Carrying a lower bound's operators from one geometry to the next: 6 electrons in 6 orbitals of Ti(NH₂)₃⁺

Ti(NH₂)₃⁺, trigonal planar at the metal. Its heavy atoms lie in the yz plane. Bond lengths in Å: Ti–N8 1.88. We keep 6 electrons in 6 localized RHF/def2-SVP orbitals, and freeze the other 42. Filled in the mean field: 1 = σ(Ti–N8), 2 = p(N5), 3 = py(N8). Empty: 4 = sd(Ti), 5 = dxz(Ti), 6 = d(Ti).

Let a_p and b_p remove an up and a down electron from orbital p, and E_pq = a_p†a_q + b_p†b_q. Then H = Σ h_pq E_pq + ½ Σ (pq|rs) (E_pq E_rs − δ_qr E_ps) is defined by these rounded integrals, with h_pq = h_qp and (pq|rs) = (qp|rs) = (rs|pq). Any others are set to zero. That can drop small repulsion integrals. With that and the rounding, this H is only a model of the active space. Energies are in millihartree.
h11 = −3060, h22 = −1932, h33 = −2548, h44 = −1896, h55 = −2065, h66 = −1926, h12 = 11, h13 = 22, h14 = 8, h16 = 162, h23 = 15, h24 = −19, h26 = 42, h34 = 9, h36 = −8, h46 = 27
(11|11) = 700, (11|22) = 205, (11|33) = 546, (11|44) = 326, (11|55) = 382, (11|66) = 381, (22|22) = 561, (22|33) = 184, (22|44) = 263, (22|55) = 285, (22|66) = 318, (33|33) = 561, (33|44) = 263, (33|55) = 298, (33|66) = 303, (44|44) = 481, (44|55) = 518, (44|66) = 447, (55|55) = 640, (55|66) = 528, (66|66) = 525
(13|13) = 68, (14|14) = 7, (15|15) = 7, (16|16) = 55, (25|25) = 3, (26|26) = 48, (35|35) = 3, (36|36) = 6, (45|45) = 17, (46|46) = 16, (56|56) = 19
(11|16) = −81, (11|24) = 6, (11|26) = −40, (11|46) = −15, (22|13) = −10, (22|14) = −10, (22|16) = 28, (22|23) = 5, (22|26) = 83, (22|34) = −5, (22|36) = 7, (22|46) = 5, (33|12) = 4, (33|14) = 7, (33|16) = −74, (33|23) = 5, (33|24) = 5, (33|26) = −27, (33|46) = −9, (44|12) = −15, (44|14) = −29, (44|16) = 58, (44|23) = −10, (44|26) = −53, (55|12) = −20, (55|14) = −38, (55|16) = 75, (55|23) = −12, (55|26) = −69, (55|46) = −8, (66|12) = −17, (66|14) = −29, (66|16) = 61, (66|23) = −9, (66|26) = −52
(12|14) = 3, (12|16) = −8, (12|26) = 6, (13|23) = 3, (13|34) = 3, (13|36) = −18, (14|16) = −13, (14|26) = 6, (14|46) = 4, (15|45) = 3, (15|56) = 7, (16|23) = −5, (16|26) = −12, (23|26) = 5, (24|46) = −4, (25|56) = −5, (45|56) = 6

E₀ is the lowest energy of this finite-basis H for 6 electrons with total spin 0. ⟨H⟩ is linear in the moments γ_pq = ⟨E_pq⟩ and Γ(pq|rs) = ⟨E_pq E_rs⟩ − δ_qr γ_ps, the spin-free one- and two-electron reduced density matrices (RDMs). As H is real, we can take the state to be real, with γ_pq = γ_qp and Γ(pq|rs) = Γ(rs|pq) = Γ(qp|sr). Minimizing ⟨H⟩ over all values of the moments that meet a chosen set of necessary conditions is a semidefinite program, and gives a lower bound (the variational 2-RDM method, or bootstrap).

Our operators are the excitations E_pq, the triplet excitations M_pq = √6 b_p†a_q, the singlet pairs S_pq = b_q a_p + b_p a_q, the triplet pairs T_pq = √6 a_q a_p, the hole pairs S† and T†, and c_p = √2 a_p and c†. The square roots only clear fractions. Averaging a state over all directions of its spin leaves γ and Γ unchanged, so we always do so, for trial states too. Then γ and Γ determine the averages of our operators' products. Normal ordering gives
⟨E_pq†E_rs⟩ = δ_pr γ_qs + Γ(qp|rs)
⟨M_pq†M_rs⟩ = 3δ_pr γ_qs − Γ(qp|rs) − 2Γ(qs|rp)
⟨S_pq†S_rs⟩ = Γ(pr|qs) + Γ(ps|qr)
⟨T_pq†T_rs⟩ = Γ(pr|qs) − Γ(ps|qr)
For holes, add 2δ_pq w_rs + 2δ_rs w_pq − δ_ps w_rq − δ_rq w_ps to each Γ(pq|rs), where w = δ − γ.

The N-representability conditions that we impose are:
- Sum rules, two for the number of electrons and one for the total spin: Σ γ_pp = 6, Σ_r Γ(pq|rr) = 5γ_pq and Σ_r Γ(pr|rq) = −γ_pq.
- Box bounds: 0 ≤ γ_pp ≤ 2, 0 ≤ Γ(pp|qq) ≤ 4, and any other γ is within ±1 and Γ within ±2.
- ⟨A†A⟩ ≥ 0 for each single operator A above.
- The square O†O has ⟨O†O⟩ ≥ 0 for every real combination O of the operators in a chosen basis, so that their moment matrix ⟨A†B⟩ is positive semidefinite. It has a block for each type of operator, and the constant 1 counts as type E. Complete blocks give the P (S, T), Q (S†, T†) and G (E, M) conditions.

This H is small enough to diagonalize, so we do that first. To make a trial state, we take the main kets of the exact lowest state, and optimize and round their amplitudes. This trial state, which we don't normalize, gives an upper bound. In its kets, pq creates the singlet pair a_p†b_q† + a_q†b_p†, and pp creates a_p†b_p†.
ψ = 1000|11 22 33⟩ − 51|11 33 66⟩ − 35|22 33 66⟩ − 18|11 26 33⟩ − 14|12 33 66⟩ + 10|22 33 46⟩ − 8|14 26 33⟩ + 7|11 22 34⟩ − 6|11 22 36⟩ + 6|16 22 33⟩ − 5|22 33 44⟩ − 5|22 33 55⟩ − 4|11 22 66⟩ − 3|11 22 55⟩ − 3|14 33 66⟩ − 2|11 33 55⟩ − |24 33 66⟩
Its energy is U ≈ −9659.260, and its correlation energy, counted from its first ket, is 5.3. The orbitals hold 2.00, 1.99, 2.00, 0.00, 0.00 and 0.01 electrons. By the gap we mean U minus the lower bound, and by a gain or loss a rise or fall of the lower bound. We also solve with complete blocks beforehand, and use that bound and E₀ to judge our progress and decide when to stop.

We start from the 111 operators that come nearest to annihilating ψ, and add 3 by a quick search that, after each solve, takes the candidate with the highest estimated gain per operator. That gives this basis:
Block E: all but the constant, E11, E22, E33, E42, E43, E51, E52, E53, E61, E62 and E63
Block M: all but M41, M42, M43, M51, M52, M53, M61, M62 and M63
Block S: all but S11, S12, S13, S22, S23 and S33
Block S†: all but S44†, S45†, S46† and S56†
Block T: all but T12, T13 and T23
Block T†: all but T45†, T46† and T56†
Block c: c4, c5, c6
Block c†: c1†, c2†, c3†
The bound is then −9663.58.

At each step we look for single operators or small groups that would rule out the current minimizer, and shortlist them, mainly by cheap estimates that use ψ. We try each candidate by solving again, and keep the one that raises the bound most per operator. Those that we show or work through are picked afterwards: the winner, and a sample that favours large gains and violations. Choices are made before rounding, and ties or very near ties are broken arbitrarily. Gains, losses and computed bounds follow from the rounded gaps, so a very small gain or loss shows as zero. Moments, matrix entries, weights and other diagnostics are each rounded from unrounded values, so they can disagree in the last digits, or show as zero when small. Numbers are computed in floating point unless they are called proved. Proved bounds are rounded outwards, and the windows between them come from the printed numbers, as do percentages. By the minimizer we mean the optimal moments, taken near their analytic centre if they aren't unique.

The dual solution is a certificate: it writes ⟨H⟩ as the bound plus nonnegative terms, such as weighted squares. A term's slack is its value in ψ, so the slacks add up to the gap and show where the bound, or ψ, falls short. In a tight certificate, an operator's square can therefore have a large weight only if the operator nearly annihilates ψ. A certificate's split into squares isn't unique, so squares that we quote in different places can come from different splits. If a square averages to −v at the minimizer, forcing it up to zero should raise the bound by about kv²/2, where k is its stiffness. A new operator often gains more than that, since it allows other squares too. One extra solve gives the stiffness of every square: 1/k = gᵀ(∇²Φ)⁻¹g, where g is the gradient of that average with respect to the independent moments, and Φ = −μ Σ log det is the interior-point solver's barrier, summed over the blocks and scalar inequalities, at the central path's point with μ = gap/200.

Step 1. The gap is 4.32. We try 31 candidates, and show 10.
Slack in each block or other part of the certificate, leaving out any that rounds to zero: E 2.86, M 0.27, S 0.05, S† 1.10, T 0.02, T† 0.02.
(a) The minimizer has Γ(14|16) = 0.12 (0.02 in ψ; coefficient −26 in ⟨H⟩, counting every term with this moment). For A = S11† and B = S46†,
⟨A†A⟩ = 4 − 4γ11 + 2Γ(11|11) = 0.011
⟨A†B⟩ = 2Γ(14|16) = 0.24, ⟨B†B⟩ = 2 − γ44 − γ66 + Γ(44|66) + Γ(46|64) = 1.99
So O = A − 0.1B has ⟨O†O⟩ = −0.017, against 0.018 in ψ.
Adding S46† would give the enlarged matrix the lowest eigenvalue −0.039, whose eigenvector's square has stiffness 0.93, which suggests a gain of less than 0.01. It gains 1.40.
(b) The minimizer has Γ(14|16) = 0.12 (0.02 in ψ; coefficient −26 in ⟨H⟩) and Γ(14|41) = −0.014 (0.000 in ψ; coefficient 7 in ⟨H⟩). For A = E14, B = E16, C = E41 and D = E61,
⟨A†A⟩ = γ44 + Γ(14|41) = 0.001
⟨A†B⟩ = γ46 + Γ(14|61) = −0.0027, ⟨B†B⟩ = γ66 + Γ(16|61) = 0.008
⟨A†C⟩ = Γ(14|14) = −0.045, ⟨B†C⟩ = Γ(14|16) = 0.120, ⟨C†C⟩ = γ11 + Γ(14|41) = 1.98
⟨A†D⟩ = Γ(14|16) = 0.120, ⟨B†D⟩ = Γ(16|16) = −0.100, ⟨C†D⟩ = Γ(14|61) = 0.00, ⟨D†D⟩ = γ11 + Γ(16|61) = 1.99
So O = A − 0.8B + 0.1C − 0.1D has ⟨O†O⟩ = −0.018, against 0.024 in ψ.
Adding E61 would give eigenvalue −0.016 and stiffness 160, so we expect 0.02. It gains 1.57.
(c) The minimizer has Γ(14|16) = 0.12 (0.02 in ψ; coefficient −26 in ⟨H⟩). For A = M16 and B = M41,
⟨A†A⟩ = 3γ66 − 2Γ(11|66) − Γ(16|61) = 0.012
⟨A†B⟩ = −3Γ(14|16) = −0.36, ⟨B†B⟩ = 3γ11 − 2Γ(11|44) − Γ(14|41) = 5.94
So O = A + 0.06B has ⟨O†O⟩ = −0.010, against 0.024 in ψ.
Adding M41 would give eigenvalue −0.018 and stiffness 18, so we expect less than 0.01. It gains 0.32.
Gains from other candidates: E33 → 0.34; E61 and E62 → 2.95; S11 → 0.51; S11 and S12 → 0.72; S11, S12 and S22 → 1.89; S22 → 0.24; S44† → 0.13.
We keep E61, which moves an electron from σ(Ti–N8) to d(Ti). To see why E16 and E61 go together, note that E16|22 33 66⟩ = E61|11 22 33⟩. These kets have amplitudes −35 and 1000 in ψ, so they cancel in E16 + 0.035 E61. Its square averages to 0.00088 in ψ, against 0.0033 for E16 alone.

Step 2. The gap is 2.747. We try 27 candidates.
Slack by part: E 1.64, M 0.26, S 0.10, S† 0.64, T 0.04, T† 0.07.
Terms with most slack, taking at most one from each block: the square of E16 − 0.83 E26 − 0.47 E14 + 0.35 E12 + … with weight 82 has 1.5; the square of S22† + 0.75 S11† − 0.45 S12† + 0.13 S33† + … with weight 100 has 0.5.
As a check, we then solve for each operator not yet in block E, with these gains: the constant → 0.356; E11 → 0.351; E22 → 0.360; E33 → 0.356; E42 → 0.002; E43 → 0.000; E51 → 0.005; E52 → 0.003; E53 → 0.000; E62 → 1.380; E63 → 0.003.
And for each not yet in block M: M41 → 0.166; M42 → 0.148; M43 → 0.000; M51 → 0.002; M52 → 0.008; M53 → 0.000; M61 → 0.241; M62 → 0.329; M63 → 0.002.
And for each not yet in block S: S11 → 0.117; S12 → 0.073; S13 → 0.000; S22 → 0.195; S23 → 0.000; S33 → 0.001.
And for each not yet in block S†: S44† → 0.087; S45† → 0.000; S46† → 0.586; S56† → 0.000.
And for each not yet in block T: T12 → 0.030; T13 → 0.000; T23 → 0.000.
And for each not yet in block T†: T45† → 0.000; T46† → 0.034; T56† → 0.000.
The best of these is also the best of our candidates. We keep E62, which moves an electron from p(N5) to d(Ti). Note that E26|11 33 66⟩ = E62|11 22 33⟩. These kets have amplitudes −51 and 1000 in ψ, so they cancel in E26 + 0.051 E62. Its square averages to 0.0022 in ψ, against 0.0074 for E26 alone.

In tables, O combines the new operators, and perhaps some already in the basis, so that its square has a negative average at the minimizer.

Steps 3 to 6, showing only what we keep:
step | gap | add | O | ⟨O†O⟩ | in ψ | gain
3 | 1.367 | S46† | S11† − 0.06 S46† + 0.04 S66† | −0.0077 | 0.0035 | 0.453
4 | 0.914 | E33 | E26 + 0.06 E62 + 0.03 E33 + 0.02 E41 | −0.0031 | 0.0013 | 0.300
5 | 0.614 | S44† | S11† + 0.04 S66† + 0.03 S44† | −0.0036 | 0.0035 | 0.215
6 | 0.399 | M62 | M26 − 0.05 M62 | −0.0048 | 0.0013 | 0.124

With 6 operators added, the gap is 0.275. We stop here, and accept this gap against the 0.055 that complete blocks would leave. We try removing each operator in turn, and drop 46 that add little. We keep these, with a gap of 0.297:
Block E: all but the constant, E11, E15, E22, E23, E25, E35, E42, E43, E45, E51, E52, E53, E54, E56, E63 and E65
Block M: all but M13, M15, M35, M41, M42, M43, M45, M51, M52, M53, M55, M56, M61 and M63
Block S: S14, S16, S26, S44, S46, S55, S66
Block S†: all but S15†, S25†, S35†, S45† and S56†
Block T: T15, T45
Block T†: T13†, T14†, T16†, T23†, T26†, T34†, T36†

The sum-of-squares certificate for the conditions that we chose, rounded to rational numbers and verified in exact arithmetic, proves E₀ ≥ −9659.558. These are some of its main squares:
weight | operator | slack
235 | S11† − 0.22 S16† − 0.19 S12† + 0.1 S14† + … | 0.014
181 | E16 − 0.22 E26 + 0.18 E55 − 0.11 E24 + … | 0.032
137 | S22† + 0.35 S26† + 0.12 S16† + 0.09 S36† + … | 0.014
100 | E26 + 0.2 E31 + 0.18 E14 + 0.17 E12 + … | 0.034
Since S11† puts an electron into the nearly full σ(Ti–N8), it nearly annihilates ψ, and its square averages to only 0.0059 there.
Since E16 puts an electron into the nearly full σ(Ti–N8), it nearly annihilates ψ, and its square averages to only 0.0033 there.

With the trial state, we have proved −9659.558 ≤ E₀ ≤ −9659.260, a window of 0.298, or 5.6% of ψ's correlation energy. Our earlier diagonalization gave E₀ ≈ −9659.274, so the lower bound is off by 0.284 and the upper by 0.014.

The next geometry: 6 electrons in 6 orbitals of Ti(NH₂)₃⁺ with its Ti–N8 bond stretched to 2.20 Å. The orbitals are now 1 = σ(Ti–N8), 2 = π(Ti–N5), 3 = py(N8), 4 = sd(Ti), 5 = dxz(Ti), 6 = d(Ti). We number each geometry's orbitals to match the last as well as we can, by their names, integrals and mean-field density, and carry each operator over by those numbers. H now has these integrals:
h11 = −2840, h22 = −1887, h33 = −2410, h44 = −1800, h55 = −1921, h66 = −1842, h12 = 4, h13 = 19, h14 = 16, h16 = 189, h23 = 9, h24 = −18, h26 = 24, h34 = 8, h36 = −6, h46 = 31
(11|11) = 650, (11|22) = 192, (11|33) = 524, (11|44) = 290, (11|55) = 330, (11|66) = 343, (22|22) = 550, (22|33) = 169, (22|44) = 272, (22|55) = 292, (22|66) = 319, (33|33) = 563, (33|44) = 232, (33|55) = 255, (33|66) = 274, (44|44) = 500, (44|55) = 530, (44|66) = 446, (55|55) = 638, (55|66) = 514, (66|66) = 501
(13|13) = 66, (14|14) = 5, (15|15) = 5, (16|16) = 56, (26|26) = 54, (36|36) = 6, (45|45) = 16, (46|46) = 16, (56|56) = 19
(11|16) = −91, (11|24) = 7, (11|26) = −35, (11|46) = −13, (22|13) = −9, (22|14) = −9, (22|16) = 30, (22|23) = 6, (22|24) = −4, (22|26) = 84, (22|34) = −4, (22|36) = 6, (33|12) = 5, (33|16) = −84, (33|23) = 5, (33|24) = 5, (33|26) = −23, (33|46) = −7, (44|12) = −16, (44|14) = −26, (44|16) = 61, (44|23) = −11, (44|24) = 5, (44|26) = −59, (44|46) = −13, (55|12) = −21, (55|14) = −33, (55|16) = 76, (55|23) = −13, (55|24) = 7, (55|26) = −75, (55|46) = −24, (66|12) = −17, (66|14) = −25, (66|16) = 54, (66|23) = −8, (66|24) = 4, (66|26) = −55, (66|46) = −15
(12|16) = −8, (12|26) = 7, (13|36) = −16, (14|16) = −9, (14|26) = 6, (14|46) = 6, (15|56) = 6, (16|23) = −4, (16|26) = −13, (16|46) = −4, (23|26) = 6, (24|46) = −4, (25|56) = −6, (26|46) = 4, (45|56) = 5

As before, we first diagonalize H, solve with complete blocks, and make a trial state:
ψ = 500|11 22 33⟩ − 33|11 33 66⟩ − 22|22 33 66⟩ − 14|11 26 33⟩ − 10|11 24 33⟩ − 9|12 33 66⟩ + 7|16 22 33⟩ − 5|14 26 33⟩ + 4|22 33 46⟩ − 2|11 22 66⟩ − 2|11 33 46⟩ − 2|14 33 66⟩ − 2|22 33 55⟩
Its energy is U ≈ −9109.920, and its correlation energy, counted from its first ket, is 6.9. The orbitals hold 1.99, 1.99, 2.00, 0.00, 0.00 and 0.02 electrons.

With the same 74 operators, the bound is −9110.387 and the gap is 0.467. This is what removing some of them would lose, for the last H and for this one:
operator | loss before | loss now
E12 | 0.051 | 0.048
E33 | 0.365 | 0.872
E46 | 0.052 | 0.054
E62 | 1.053 | 1.553
M65 | 0.000 | 0.001
S34† | 0.070 | 0.069
T14† | 0.004 | 0.006

Step 1. The gap is 0.467. We try 30 candidates, and show 8.
Slack by part: single operators 0.001, E 0.155, M 0.114, S 0.116, S† 0.064, T† 0.017.
(a) The minimizer has Γ(45|56) = −0.004 (0.000 in ψ; coefficient 10 in ⟨H⟩) and Γ(46|55) = 0.0033 (0.0000 in ψ; coefficient −48 in ⟨H⟩). For A = T45 and B = T56,
⟨A†A⟩ = Γ(44|55) − Γ(45|54) = 0.000
⟨A†B⟩ = Γ(45|56) − Γ(46|55) = −0.007, ⟨B†B⟩ = Γ(55|66) − Γ(56|65) = 0
So O = A + B has ⟨O†O⟩ = −0.014, against 0 in ψ.
Adding T56 would give eigenvalue −0.0072 and stiffness 1800, so we expect 0.047. It gains 0.081.
(b) The minimizer has γ66 = 0.0150 (0.0163 in ψ) and Γ(12|66) = 0.0077 (0.0087 in ψ; coefficient −34 in ⟨H⟩). For A = M16, B = M26, C = M61 and D = M62,
⟨A†A⟩ = 3γ66 − 2Γ(11|66) − Γ(16|61) = 0.0112
⟨A†B⟩ = −2Γ(12|66) − Γ(16|62) = −0.0092, ⟨B†B⟩ = 3γ66 − 2Γ(22|66) − Γ(26|62) = 0.028
⟨A†C⟩ = −3Γ(16|16) = 0.273, ⟨B†C⟩ = −3Γ(16|26) = −0.108, ⟨C†C⟩ = 3γ11 − 2Γ(11|66) − Γ(16|61) = 5.95
⟨A†D⟩ = −3Γ(16|26) = −0.108, ⟨B†D⟩ = −3Γ(26|26) = 0.395, ⟨C†D⟩ = 3γ12 − 2Γ(12|66) − Γ(16|62) = 0.00, ⟨D†D⟩ = 3γ22 − 2Γ(22|66) − Γ(26|62) = 5.94
So O = A − 0.6B − 0.06C + 0.06D has ⟨O†O⟩ = −0.0068, against 0.0012 in ψ.
Adding M61 would give eigenvalue −0.0079 and stiffness 3700, so we expect 0.12. It gains 0.139.
(c) The minimizer has Γ(35|45) = −0.014 (0.000 in ψ; coefficient 0 in ⟨H⟩). For A = M35 and B = M54,
⟨A†A⟩ = 3γ55 − 2Γ(33|55) − Γ(35|53) = 0
⟨A†B⟩ = −3Γ(35|45) = 0.043, ⟨B†B⟩ = 3γ44 − 2Γ(44|55) − Γ(45|54) = 0.03
So O = A − 0.7B has ⟨O†O⟩ = −0.046, against 0.0020 in ψ.
Adding M35 would give eigenvalue −0.030 and stiffness 0.10, so we expect less than 0.001. It gains 0.000. The new minimizer satisfies this square mainly by moving Γ(35|45) from −0.014 to 0.000.
Gains from other candidates: the constant → 0.112; E22 → 0.131; M42 → 0.013; S34 → 0.001; T24† → 0.017.
We keep M61, which moves an electron from σ(Ti–N8) to d(Ti) and flips its spin. Note that M16|22 33 66⟩ = −M61|11 22 33⟩. These kets have amplitudes −22 and 500 in ψ, so they cancel in M16 − 0.044 M61. Its square averages to 0.0030 in ψ, against 0.014 for M16 alone.

With 1 operator added, the gap is 0.328. We stop here, and accept this gap against the 0.077 that complete blocks would leave. We try removing each operator in turn, and drop E13, M25, M54, M65, T15, T45, T14† and T16†, which add little. The gap is then 0.343.

The sum-of-squares certificate for the conditions that we chose, rounded to rational numbers and verified in exact arithmetic, proves E₀ ≥ −9110.264. These are some of its main squares:
weight | operator | slack
171 | S11† − 0.39 S16† − 0.12 S12† + 0.1 S33† + … | 0.027
130 | E16 + 0.44 E55 + 0.33 E44 − 0.33 E26 + … | 0.039
118 | S22† + 0.35 S26† + 0.14 S12† − 0.06 S14† + … | 0.008
38 | M26 − 0.36 M22 − 0.18 M24 + 0.16 M66 + … | 0.006

With the trial state, we have proved −9110.264 ≤ E₀ ≤ −9109.920, a window of 0.344, or 5.0% of ψ's correlation energy. Our earlier diagonalization gave E₀ ≈ −9109.963, so the lower bound is off by 0.301 and the upper by 0.043.

The next geometry: 6 electrons in 6 orbitals of Ti(NH₂)₃⁺ with its Ti–N8 bond stretched to 2.65 Å. The orbitals are now 1 = σ(Ti–N8), 2 = π(Ti–N5), 3 = py(N8), 4 = sd(Ti), 5 = dxz(Ti), 6 = σ*(Ti–N8). H now has these integrals:
h11 = −2650, h22 = −1825, h33 = −2316, h44 = −1640, h55 = −1763, h66 = −1788, h12 = −7, h13 = 14, h14 = 65, h16 = 247, h23 = 2, h24 = −14, h26 = 9, h34 = 7, h36 = −4, h46 = 12
(11|11) = 593, (11|22) = 177, (11|33) = 509, (11|44) = 250, (11|55) = 281, (11|66) = 326, (22|22) = 540, (22|33) = 148, (22|44) = 268, (22|55) = 298, (22|66) = 305, (33|33) = 594, (33|44) = 193, (33|55) = 207, (33|66) = 263, (44|44) = 445, (44|55) = 497, (44|66) = 393, (55|55) = 637, (55|66) = 477, (66|66) = 442
(13|13) = 67, (14|14) = 5, (16|16) = 72, (26|26) = 54, (36|36) = 7, (45|45) = 15, (46|46) = 18, (56|56) = 17
(11|12) = 8, (11|14) = −22, (11|16) = −110, (11|24) = 8, (11|26) = −31, (22|13) = −7, (22|14) = −6, (22|16) = 36, (22|23) = 5, (22|24) = −11, (22|26) = 81, (22|46) = −17, (33|12) = 10, (33|14) = −17, (33|16) = −109, (33|24) = 5, (33|26) = −20, (33|46) = 9, (44|12) = −16, (44|14) = −15, (44|16) = 61, (44|23) = −7, (44|24) = 12, (44|26) = −53, (44|46) = −32, (55|12) = −23, (55|14) = −24, (55|16) = 84, (55|23) = −9, (55|24) = 16, (55|26) = −75, (55|46) = −50, (66|12) = −15, (66|14) = −22, (66|16) = 38, (66|23) = −5, (66|24) = 10, (66|26) = −50, (66|46) = −34
(12|16) = −10, (12|26) = 7, (13|36) = −17, (14|26) = 5, (14|46) = 6, (15|56) = 6, (16|26) = −12, (16|46) = −16, (23|26) = 5, (24|26) = −8, (24|46) = −5, (25|56) = −6, (26|46) = 8

As before, we first diagonalize H, solve with complete blocks, and make a trial state:
ψ = 200|11 22 33⟩ − 120|11 22 34⟩ + 26|11 22 36⟩ + 23|16 22 34⟩ − 13|11 33 66⟩ − 13|22 33 66⟩ − 8|11 26 34⟩ + 6|13 22 66⟩ − 5|11 23 66⟩ + 4|11 34 66⟩ − 4|12 33 66⟩ − 3|11 26 33⟩ + 3|16 22 33⟩ − 3|22 34 66⟩ + 2|11 22 44⟩ − 2|11 22 46⟩ − 2|14 26 33⟩
Its energy is U ≈ −8672.463. The orbitals hold 1.96, 1.99, 1.55, 0.43, 0.00 and 0.07 electrons.

With the same 67 operators, the bound is −8679.32 and the gap is 6.86. This is what removing some of them would lose, for the last H and for this one:
operator | loss before | loss now
E55 | 47.1 | 135.4
M46 | 0.045 | 0.42
S26 | 0.733 | 2.16
S11† | 144.3 | 141.8
S12† | 0.054 | 2.96
S16† | 64.1 | 72.7
S55† | 9.95 | 0.00
S66† | 14.90 | 18.87
T13† | 1.029 | 34.7
T23† | 0.079 | 1.56

Step 1. The gap is 6.86. We try 30 candidates, and show 10.
Terms with most slack: the square of E55 + 0.87 E16 − 0.73 E26 − 0.67 E46 + … with weight 46 has 2.3; the square of S14† − 0.53 S22† + 0.52 S13† − 0.51 S26† + … with weight 19 has 0.8; the square of M23 + 0.99 M11 − 0.74 M34 + 0.73 M36 + … with weight 7.0 has 0.6.
(a) The minimizer has Γ(24|44) = −0.040 (0.00 in ψ; coefficient 24 in ⟨H⟩), Γ(22|44) = 0.69, Γ(24|42) = −0.34 and Γ(44|44) = 0.000. For O = S44 + 0.2 S24,
⟨O†O⟩ = 2Γ(44|44) + 0.04[Γ(22|44) + Γ(24|42)] + 0.8Γ(24|44) = 0.0000 + 0.0140 − 0.0320 = −0.0180, against 0.017 in ψ.
Adding S24 would give eigenvalue −0.021 and stiffness 270, so we expect 0.06. It gains 0.16.
(b) The minimizer has Γ(16|22) = −0.471 (−0.29 in ψ; coefficient 72 in ⟨H⟩), Γ(33|33) = 0.70 (1.11 in ψ), γ22 = 1.95, γ33 = 1.35, γ66 = 0.124, Γ(16|33) = −0.168, Γ(16|61) = −0.051, Γ(22|22) = 1.91 and Γ(22|33) = 2.67. For O = E16 + 0.5 E22 − 0.5 E33,
⟨O†O⟩ = [γ66 + Γ(16|61)] + 0.25[γ22 + Γ(22|22)] + 0.25[γ33 + Γ(33|33)] + Γ(16|22) − Γ(16|33) − 0.5Γ(22|33) = 0.073 + 0.965 + 0.513 − 0.471 + 0.168 − 1.335 = −0.087, against 0.020 in ψ.
Adding E22 would give eigenvalue −0.092 and stiffness 270, so we expect 1.1. It gains 2.70.
Gains from other candidates: the constant → 2.51; E11 → 1.97; E23 → 0.40; T35 and T45 → 0.44; T45 and T56 → 2.07; T12† → 1.04; T16† → 0.33; T24† → 0.13.
We keep E22, which counts the electrons in π(Ti–N5). The new certificate has E22 in the square of E16 − 0.27 E33 + 0.26 E55 + 0.23 E22 + 0.07 E61 + …, with weight 119, and its cross terms with E22 supply 59 of the coefficient 72 of Γ(16|22) in ⟨H⟩.

Step 2. The gap is 4.16. We try 29 candidates, and show 6.
Terms with most slack: the square of E16 + 0.96 E55 − 0.79 E26 − 0.65 E46 + … with weight 48 has 1.4; the square of M36 + 0.91 M16 + 0.57 M11 + 0.48 M23 + … with weight 10 has 0.32.
add | lowest eigenvector of the enlarged matrix | eigenvalue −v | eigenvector's square in ψ | k | kv²/2 | gain
E11 | 0.5 E46 − 0.5 E55 + 0.4 E11 − 0.3 E14 + … | −0.018 | 0.018 | 1800 | 0.29 | 0.52
M15, M65 | M15 − 0.2 M65 | −0.030 | 0 | 730 | 0.33 | 0.46
S22 | S66 + 0.2 S16 − 0.2 S26 + 0.06 S22 + … | −0.014 | 0.022 | 1700 | 0.17 | 0.15
S23 | 0.8 S44 + 0.6 S66 + 0.2 S16 − 0.07 S23 + … | −0.0059 | 0.015 | 560 | 0.01 | 0.02
T45, T56 | 0.7 T45 + 0.7 T56 | −0.19 | 0 | 120 | 2.2 | 1.94
T12† | 0.7 T12† + 0.7 T13† + 0.3 T23† + 0.1 T36† + … | −0.061 | 0.0001 | 180 | 0.33 | 0.42
We keep T45 and T56. The new certificate has T45 in the square of T45 + 0.45 T56, with weight 21, and its cross terms with T45 supply −19 of the coefficient −100 of Γ(46|55) in ⟨H⟩.

Step 3. The gap is 2.222. We try 30 candidates, and show 10.
Slack by part: single operators 0.02, E 0.86, M 0.62, S 0.09, S† 0.58, T† 0.05.
Terms with most slack: the square of E26 − 0.66 E55 + 0.6 E46 − 0.45 E66 + … with weight 30 has 0.35; the square of S13† − 0.55 S11† − 0.29 S22† − 0.28 S36† + … with weight 72 has 0.26; the square of M21 + 0.8 M23 − 0.7 M34 + 0.68 M16 + … with weight 5.7 has 0.24.
(a) The minimizer has Γ(25|54) = 0.070 (0.00 in ψ; coefficient 0 in ⟨H⟩), Γ(24|55) = −0.048 (0.00 in ψ; coefficient 32 in ⟨H⟩), Γ(22|55) = 0.43, Γ(25|52) = −0.21, Γ(44|55) = 0 and Γ(45|54) = 0. For O = T45 + 0.2 T25,
⟨O†O⟩ = [Γ(44|55) − Γ(45|54)] + 0.04[Γ(22|55) − Γ(25|52)] + 0.4[Γ(24|55) − Γ(25|54)] = 0.000 + 0.026 − 0.047 = −0.021, against 0 in ψ.
Adding T25 would give eigenvalue −0.027 and stiffness 660, so we expect 0.24. It gains 0.470.
(b) The minimizer has Γ(11|55) = 0.43 (0.00 in ψ). For A = M15 and B = M65,
⟨A†A⟩ = 3γ55 − 2Γ(11|55) − Γ(15|51) = 0
⟨A†B⟩ = −Γ(15|56) − 2Γ(16|55) = 0.14, ⟨B†B⟩ = 3γ55 − 2Γ(55|66) − Γ(56|65) = 0.64
So O = A − 0.2B has ⟨O†O⟩ = −0.030, against 0 in ψ.
Adding M15 and M65 would give eigenvalue −0.030 and stiffness 660, so we expect 0.30. They gain 0.295, though neither helps alone.
(c) The minimizer has Γ(11|33) = 2.79 (3.06 in ψ) and Γ(13|31) = −1.39 (−1.53 in ψ; coefficient 67 in ⟨H⟩). For A = T13†, B = T12† and C = T36†,
⟨A†A⟩ = 6 − 3γ11 − 3γ33 + Γ(11|33) − Γ(13|31) = 0.06
⟨A†B⟩ = −3γ23 + Γ(11|23) − Γ(12|31) = −0.053, ⟨B†B⟩ = 6 − 3γ11 − 3γ22 + Γ(11|22) − Γ(12|21) = 0.01
⟨A†C⟩ = 3γ16 + Γ(13|36) − Γ(16|33) = −0.31, ⟨B†C⟩ = Γ(13|26) − Γ(16|23) = −0.02, ⟨C†C⟩ = 6 − 3γ33 − 3γ66 + Γ(33|66) − Γ(36|63) = 1.59
So O = A + 0.9B + 0.2C has ⟨O†O⟩ = −0.095, against 0.0005 in ψ.
Adding T12† would give eigenvalue −0.056 and stiffness 230, so we expect 0.36. It gains 0.363.
Gains from other candidates: E11 → 0.221; E11 and E42 → 0.541; E42 → 0.398; M42 → 0.061; S15, S45 and S56 → 0.304; S23 → 0.009; T35 → 0.061.
We keep T25, which takes a triplet pair from π(Ti–N5) and dxz(Ti).

Steps 4 and 5, showing only what we keep:
step | gap | add | O | ⟨O†O⟩ | in ψ | gain
4 | 1.752 | T12† | T13† + 0.9 T12† + 0.2 T36† | −0.071 | 0.0005 | 0.305
5 | 1.447 | E42 | (no short one found with round coefficients and a sizeable violation) | – | – | 0.130

With 6 operators added, the gap is 1.317. We stop here, and accept this gap against the 0.694 that complete blocks would leave. We try removing each operator in turn, and drop M23, S55† and T34†, which add little. The gap is then 1.336.

The sum-of-squares certificate for the conditions that we chose, rounded to rational numbers and verified in exact arithmetic, proves E₀ ≥ −8673.800. These are some of its main squares:
weight | operator | slack
209 | S13† − 0.22 S36† + 0.05 S23† − 0.03 S14† + … | 0.10
183 | E16 + 0.34 E55 − 0.23 E33 + 0.22 E44 + … | 0.17
139 | T13† + 0.18 T36† + 0.1 T23† + 0.03 T12† | 0.03
122 | S11† − 0.41 S16† + 0.14 S33† − 0.07 S14† + … | 0.08
The operator S23† + 0.4 S13† puts an electron into the combination of orbitals φ2 + 0.4φ1 (where φ_p is orbital p), which already holds 2.00 electrons. So its square averages to only 0.00089 in ψ, against 0.0036 for S23† alone.

With the trial state, we have proved −8673.800 ≤ E₀ ≤ −8672.463, a window of 1.337. Our earlier diagonalization gave E₀ ≈ −8672.818, so the lower bound is off by 0.982 and the upper by 0.355.

Here is a summary, with the gap that each H has if we give it the final basis, or complete blocks:
Ti–N8 in Å | gap at first | added | dropped | kept | gap then | with the final basis | with complete blocks
1.88 | 4.32 | 6 | 46 | 74 | 0.297 | 26.11 | 0.055
2.2 | 0.467 | 1 | 8 | 67 | 0.343 | 10.15 | 0.077
2.65 | 6.86 | 6 | 3 | 70 | 1.336 | 1.336 | 0.694